Gap of a valence-bond solid of spins 2, 1 and 3

An infinite chain repeats the sites A, B, C, D, of spins 2, 1, 2, 3. H = Σhᵢ has P(3) on AB, P(3) on BC, P(3) + 2P(4) + 3P(5) on CD and P(3) + 2P(4) + 3P(5) on DA, where P(J) projects two neighbours on total spin J. Bound the bulk gap Δ.

All bounds are rounded outwards (lower ones down, upper ones up). The percentage width comes from the printed bounds, as does the percentage after “at least”, which is rounded down.

The ground state Ω has n = 1, 1, 3, 3 spin-½ singlets on AB, BC, CD, DA, which caps J at 2, 2, 2, 2, and is unique by the AKLT argument. With x = Sᵢ·Sᵢ₊₁:
AB, BC: J = 1, 2, 3 has x = −3, −1, 2, so h = (x + 3)(x + 1)/15
CD, DA: J = 1, 2, 3, 4, 5 has x = −8, −6, −3, 1, 6, so h = (x + 8)(x + 6)(5x² − 56x + 291)/7560

Upper bounds. The single mode ΣuᵢSᵢᶻΩ is orthogonal to Ω. Sᵢᶻ raises a bond's total spin J by at most 1, so the bond costs K|uᵢ − uᵢ₊₁|², with K the product of the top J's probability, the mean squared matrix element and the first penalty. Correlations are ⟨SᵢᶻSⱼᶻ⟩ = (Sᵢ+1)(Sⱼ+1)/3 times −n/(n+2) for each bond between.
bond | J: probability | squared element | K | −n/(n+2)
AB | 1: 1/2, 2: 1/2 | 2 → 3: 14/45 | 7/45 | −1/3
BC | 1: 1/2, 2: 1/2 | 2 → 3: 14/45 | 7/45 | −1/3
CD | 1: 3/5, 2: 2/5 | 2 → 3: 6/5 | 12/25 | −3/5
DA | 1: 3/5, 2: 2/5 | 2 → 3: 6/5 | 12/25 | −3/5
For uᵢ = (−1)ⁱ a cell has energy 1144/225 and squared norm 268/9, so Δ ≤ 286/1675. Optimizing a plane wave that alters Ω's matrix-product tensors on 1, 2, 3 sites (24, 84, 362 parameters, 0.6 s) gives Δ ≤ 0.1707, 0.1424, 0.1408 at a phase per cell of 0. On 2 sites, waves with Sᶻ = 0, 1, 2 give 0.1424, 0.1424, 0.419.

On three sites the penalized spins of the two bonds overlap by 6j symbols. The lowest sectors of h₁ + h₂ with several states in which both bonds can be penalized:
sites | total spin | bond spins | overlaps | least nonzero level
ABC | 2 | 3 × 3 | [[1/5]] | 4/5
ABC | 3 | 3 × 3 | [[2/5]] | 3/5
ABC | 4 | 3 × 3 | [[2/3]] | 1/3
BCD | 2 | 3 × 3 | [[2/5]] | 3/5
BCD | 3 | 3 × 3,4 | [[√2/2,1/√14]] | 14E³ − 56E² + 61E − 12 = 0, E = 0.2509
BCD | 4 | 3 × 3,4,5 | [[√22/6,√330/30,√5/15]] | 90E³ − 630E² + 1403E − 973 = 0, E = 1.381
CDA | 1 | 3 × 3 | [[2/5]] | 3/5
CDA | 2 | 3,4 × 3,4 | [[7/10,√21/14], [√21/14,1/14]] | (70E² − 151E + 24)(70E² − 269E + 240) = 0, E = 0.1728
CDA | 3 | 3,4,5 × 3,4,5 | [[19/60,√7/4,√77/42], [√7/4,41/140,√11/70], [√77/42,√11/70,1/210]] | (29400E² − 149450E + 182571)(29400E³ − 203350E² + 415951E − 216000) = 0, E = 0.7888
DAB has the same least levels as BCD.
Over all sectors, listed or not, the nonzero levels are at least 1/3 on ABC; 0.2508 on BCD and DAB; 0.1727 on CDA. As H² ≥ Σ(hᵢ + hᵢ₊₁)² − Σhᵢ², and h² is at most its largest weight times h, H² ≥ γH holds with γ, set by CD, equal to 0.2508 + 0.1727 − 3, which is not positive.

Lower bounds. Let εₘ be the least nonzero level of m consecutive terms with open ends. Terms more than 1 apart commute, so their products are ≥ 0, and ‖h‖ ≤ 3. Squaring the block and adding its translates, as Knabe did, then gives Δ ≥ (mεₘ − 3)/(m − 1), which no length below makes positive. More flexibly, a semidefinite program makes Σᵢⱼhᵢhⱼ/(m − |i − j|) − γΣhᵢ/m + Y⊗1 − 1⊗Y ≥ 0 on the block, where Y acts on the excited states of m − 1 terms, within each total spin. Over all translates Y cancels and only distant products are missing, so H² ≥ γH and Δ ≥ γ.
m | largest matrix | εₘ ≥ | its total spin and sites | unknowns in Y | γ | seconds
2 | 5 | 0.1727 | 2, CDA | 8 | fails (≈ −0.54) | 0.07
3 | 13 | 0.1723 | 1, BCDA | 103 | 0.0524 | 0.4
4 | 63 | 0.1569 | 2, BCDAB | 1354 | 0.1335 | 3
5 | 280 | 0.1573 | 0, ABCDAB | – | not run | 0.7

What mattered at m = 4. Each version of that inequality is limited by a worst block state (uncertified), whose products at distance 0, 1, … add up to about the best γ, in units of its energy. With Y = 0 it has 18, 32, 32, 18% of its energy on successive terms (averaged over degenerate states), whereas Y forces equal shares, on average over where the block starts.
version | % of its energy in the leading parts of h | products by distance | γ
Y = 0 | CD(3): 40, DA(3): 40, AB(3): 8, BC(3): 8, the rest: 4 | 1.039, −1.242, 0.135, 0.002 | none
no products beyond distance 1 | CD(3): 30.3, DA(3): 30.3, AB(3): 17.3, BC(3): 17.3, the rest: 4.8 | 1.048, −1.178 | none
full | CD(3): 34, DA(3): 34, AB(3): 15, BC(3): 15, the rest: 2 | 1.022, −1.026, 0.135, 0.003 | 0.1335

So 0.1335 ≤ Δ ≤ 0.1408, a width of 5.2% of the upper bound. The bound from the best explicit u above is too high by at least 21%.